A ground-state bootstrap for the XY chain in a transverse field

Each site n ∈ ℤ has a spin ½, with Pauli matrices Xₙ, Yₙ, Zₙ, and

H = Σₙ [−XₙXₙ₊₁ − 0.25 YₙYₙ₊₁ − 0.5 Zₙ].

Without a trial state, bound ⟨YₙYₙ₊₁⟩ and the energy per site, e, in every translation-invariant ground state.

Bounds are rounded outwards (lower ones down, upper ones up). Widths and percentages come from the printed bounds.

A ground state is stationary and no local operator A can lower its energy, so ⟨[H, A]⟩ = 0 and ⟨A†[H, A]⟩ ≥ 0. Here

[H, Xₙ] = 2i(−0.5Yₙ + 0.25Yₙ₋₁Zₙ + 0.25ZₙYₙ₊₁),
[H, Yₙ] = 2i(0.5Xₙ − Xₙ₋₁Zₙ − ZₙXₙ₊₁),
[H, Zₙ] = 2i(Xₙ₋₁Yₙ − 0.25Yₙ₋₁Xₙ − 0.25XₙYₙ₊₁ + YₙXₙ₊₁).

A semidefinite program over locally translation-invariant density matrices on three spins gives only ⟨YₙYₙ₊₁⟩ ≥ −1. Each line adds one equation, or the real part of one inequality, rescaled and with its strings translated to the origin. It was picked for its gain and brevity, from up to 12 violated ones tried at that step. Its value at the previous optimum and the program's new bound follow. Any last steps that gained almost nothing are left out.
- A = 2Z₁ + iX₁Y₂ − 2iY₁X₂: ⟨2Z₁ + 38X₁X₂ + 17Y₁Y₂ + 12Z₁Z₂ − 16X₁X₃ − 2Y₁Y₃⟩ ≥ 18 (was −19.00), and now ⟨YₙYₙ₊₁⟩ ≥ −0.593.
- A = 3X₁ + iY₁: ⟨10Z₁ + 4X₁X₂ + 9Y₁Y₂⟩ ≥ 6 (was −0.62), and now ⟨YₙYₙ₊₁⟩ ≥ −0.420.
- A = 2X₁ + iY₁: ⟨5Z₁ + 4X₁X₂ + 4Y₁Y₂⟩ ≥ 4 (was 3.88), and now ⟨YₙYₙ₊₁⟩ ≥ −0.417.
- A = X₁Y₂: ⟨3Z₁ − 2X₁X₂ + 2Y₁Y₂ + 4X₁Z₂X₃ − Y₁Z₂Y₃⟩ = 0 (was 0.32), and now ⟨YₙYₙ₊₁⟩ ≥ −0.410.

Starting afresh from ⟨YₙYₙ₊₁⟩ ≤ 1:
- A = Y₁ + 2Y₂ + 2iX₁Z₂: ⟨13Z₁ + 36X₁X₂ − 4Y₁Y₂ − 8Z₁Z₂ − 16X₁X₃⟩ ≥ 16 (was −4.00), and now ⟨YₙYₙ₊₁⟩ ≤ 0.877.
- A = X₁Y₂: ⟨3Z₁ − 2X₁X₂ + 2Y₁Y₂ + 4X₁Z₂X₃ − Y₁Z₂Y₃⟩ = 0 (was 1.39), and now ⟨YₙYₙ₊₁⟩ ≤ 0.863.
- A = 2X₁ + 2iY₁ − Z₁X₂: ⟨14Z₁ + 22X₁X₂ + 7Y₁Y₂ − 8X₁X₃ + 4X₁Z₂X₃ − Y₁Z₂Y₃⟩ ≥ 16 (was 14.74), and now ⟨YₙYₙ₊₁⟩ ≤ 0.816.

Starting afresh from e ≤ 1.117:
- A = 2Z₂ − X₁X₂ − 2iX₁Y₂: ⟨13Z₁ + 34X₁X₂ + 7Y₁Y₂ − 16X₁X₃ + 4X₁Z₂X₃ − 2Y₁Y₂Z₃ + Y₁Z₂Y₃⟩ ≥ 20 (was −55.11), and now e ≤ −0.192.
- A = Y₁Y₂ − Z₁Z₂: ⟨2Z₁ + 8X₁X₂ + Y₁Y₂ + 8X₁X₃⟩ ≥ 0 (was −5.80), and now e ≤ −0.379.
- A = 2X₁ + iY₁ − iZ₁Y₂: ⟨17Z₁ + 18X₁X₂ + 12Y₁Y₂ − 4Y₁Y₃ − 4X₁Z₂X₃ + Y₁Z₂Y₃⟩ ≥ 12 (was 7.48), and now e ≤ −0.428.

The state may be averaged over complex conjugation and over the Pauli strings that commute with H, which settles many equations. With the remaining ones that fit the window (for single strings A within it), and the inequalities of all A on k adjacent spins, the bounds are as follows. Widths are those of e, relative to the estimate |e| ≈ 1.07184 from the trial state below.

spins | k | equations | ⟨YₙYₙ₊₁⟩ | e | width / |e| | time
3 | 2 | 2 | −0.368 to 0.748 | −1.117 to −0.584 | 50% | 0.09 s
4 | 3 | 10 | −0.135 to 0.405 | −1.077 to −0.730 | 32% | 0.3 s
5 | 3 | 44 | −0.075 to 0.373 | −1.076 to −0.753 | 30% | 0.7 s
6 | 3 | 184 | −0.049 to 0.349 | −1.0736 to −0.770 | 28% | 8 s

A matrix-product state of bond dimension 16 has ⟨YₙYₙ₊₁⟩ = 0.0997 and proves e ≤ −1.07184. On six spins:

conditions | ⟨YₙYₙ₊₁⟩
equations only | −0.700 to 0.700
equations, k = 1 | −0.271 to 0.688
equations, k = 2 | −0.206 to 0.394
equations, k = 3 | −0.049 to 0.349
e ≤ −1.07184 only | 0.072 to 0.162
equations, k = 3, e ≤ −1.07184 | 0.095 to 0.120

The interval from commutators, of width 0.398, is 4.4 times wider than the one from the trial energy, of width 0.090. On six spins positivity alone gives e ≥ −1.0736, and commutators add nothing to these digits. Without a trial state, the best bounds are −0.049 ≤ ⟨YₙYₙ₊₁⟩ ≤ 0.349 and −1.0736 ≤ e ≤ −0.770. They come from the first table's row for six spins. The programs' certificates are not printed.